Bosons in a Landau level at ν = 20 with V₀, V₂ and V₄ repulsion: bounds in the thermodynamic limit

Bosons are restricted to a Landau level of the infinite plane, at filling ν = 20. Pairs of relative angular momentum m have the energies V₀ = 1, V₂ = 0.4 and V₄ = 0.1, and the others none. The magnetic length is 1. Bound e, the least energy per particle of a translation-invariant state.

Bounds are rounded outwards (lower ones down, upper ones up). Gaps come from the printed numbers.

Uncorrelated bosons have e₀ = 2ν Σ V_m = 60. A condensate with one vortex per cell has e = ν Σ_G u(G) over the reciprocal lattice, with u = Σ V_m L_m(G²) exp(−G²/2) = (3/2 − (6/5) G² + (1/2) G⁴ − (1/15) G⁶ + (1/240) G⁸) exp(−G²/2). Averaged over translations, these bound e from above. Each u is taken at the unrounded G, and r collects the further shells and the rounding.
Triangular, G ≈ 0, 2.69, 4.67, 5.39: 20·[1.5 + 6·0.138 + 6·0.00864 + 6·0.000855 + r] ≤ 47.718, with r ≈ 0.0009.
Square, G ≈ 0, 2.51, 3.54, 5.01: 20·[1.5 + 4·0.158 + 4·0.0691 + 4·0.00311 + r] ≤ 48.475, with r ≈ 0.0029.
Centred rectangular of aspect 5.5 (the best of 32 further shapes), G ≈ 0, 1.51, 3.02, 4.22: 20·[1.5 + 2·0.219 + 2·0.109 + 4·0.0244 + r] ≤ 46.143, with r ≈ 0.05351.

The pair projector on m has the Fourier transform 4π L_m(q²) exp(−q²/2), with Laguerre's L_m. A positive-definite interaction costs at least its Hartree energy less its self-energy, which for that projector is ν − (−1)^m per particle. Pairs with odd m don't occur, so their energies can be changed freely, and the others can be lowered. So use any pair energies w_m with w_m ≤ V_m for even m and P(x) = Σ w_m L_m(x) ≥ 0 for x = q² ≥ 0. Then e ≥ 19 Σ_even w_m + 21 Σ_odd w_m.
With w₀, …, w₃ = 1, 0.4, 0.4, 0, Σ w_m L_m(x) = 1.8 − 1.2 x + 0.4 x²/2!. An exact root count shows P ≥ 0, with a local minimum of 0 at q ≈ 1.73. So e ≥ 19·1.4 + 21·0.4 ≥ 35.000.
With w₀, …, w₇ = 1, 0.549, 0.4, 0.229, 0.1, 0.025, 0, −0.004, Σ w_m L_m(x) = 2.299 − 2.533 x + 1.853 x²/2! − 0.739 x³/3! + 0.085 x⁴/4! + 0.059 x⁵/5! − 0.028 x⁶/6! + 0.004 x⁷/7!. An exact root count shows P ≥ 0, with local minima of 0.00098 at q ≈ 1.52, 0.082 at q ≈ 3.15 and 2.6 at q ≈ 4.30. So e ≥ 19·1.5 + 21·0.799 ≥ 45.279.

The table gives the best such bound, with w_m to six places, as more m are used, so its rows are separate certificates that can beat the more coarsely rounded working above. It also describes the dual optimum (uncertified): the rings where P = 0, which carry all its structure factor, and its pairs per particle in each channel, which would be 40 without correlations.
m ≤ | e ≥ | gap | first rings, q | pairs, m = 0, 2, … | time
1 | 19.000 | 196% | – | 19.0 | 0.2 s
3 | 35.000 | 80% | 1.73 | 29.5, 13.8 | 0.5 s
5 | 44.136 | 14% | 1.53, 3.15 | 31.8, 22.5, 33.1 | 0.2 s
7 | 45.359 | 5.7% | 1.52, 3.18, 4.52 | 33.3, 16.4, 55.2, 80.5 | 0.3 s
9 | 45.378 | 5.5% | 1.51, 3.22, 4.48 | 33.7, 15.1, 56.8, 76.8 | 0.5 s
13 | 45.404 | 5.3% | 1.52, 3.14, 4.36 | 33.2, 16.6, 55.9, 76.0 | 0.3 s
21 | 45.407 | 5.3% | 1.52, 3.14, 4.34 | 33.3, 16.4, 55.9, 75.8 | 0.6 s
33 | 45.410 | 5.3% | 1.52, 3.13, 4.31 | 33.1, 16.8, 55.8, 75.7 | 1 s
So 45.410 ≤ e ≤ 46.143, with the lower bound from the row m ≤ 33, whose own certificate isn't printed. Gaps are shares of e₀ − 46.143 = 13.857, and include the trial state's error.

Other fillings, with m ≤ 21:
ν | e ≥ | e ≤ | best state tried
2/3 | 0.861 | 1.539 | centred rectangular of aspect 5.5
3/2 | 2.765 | 3.461 | centred rectangular of aspect 5.5
3 | 6.221 | 6.922 | centred rectangular of aspect 5.5
6 | 13.136 | 13.843 | centred rectangular of aspect 5.5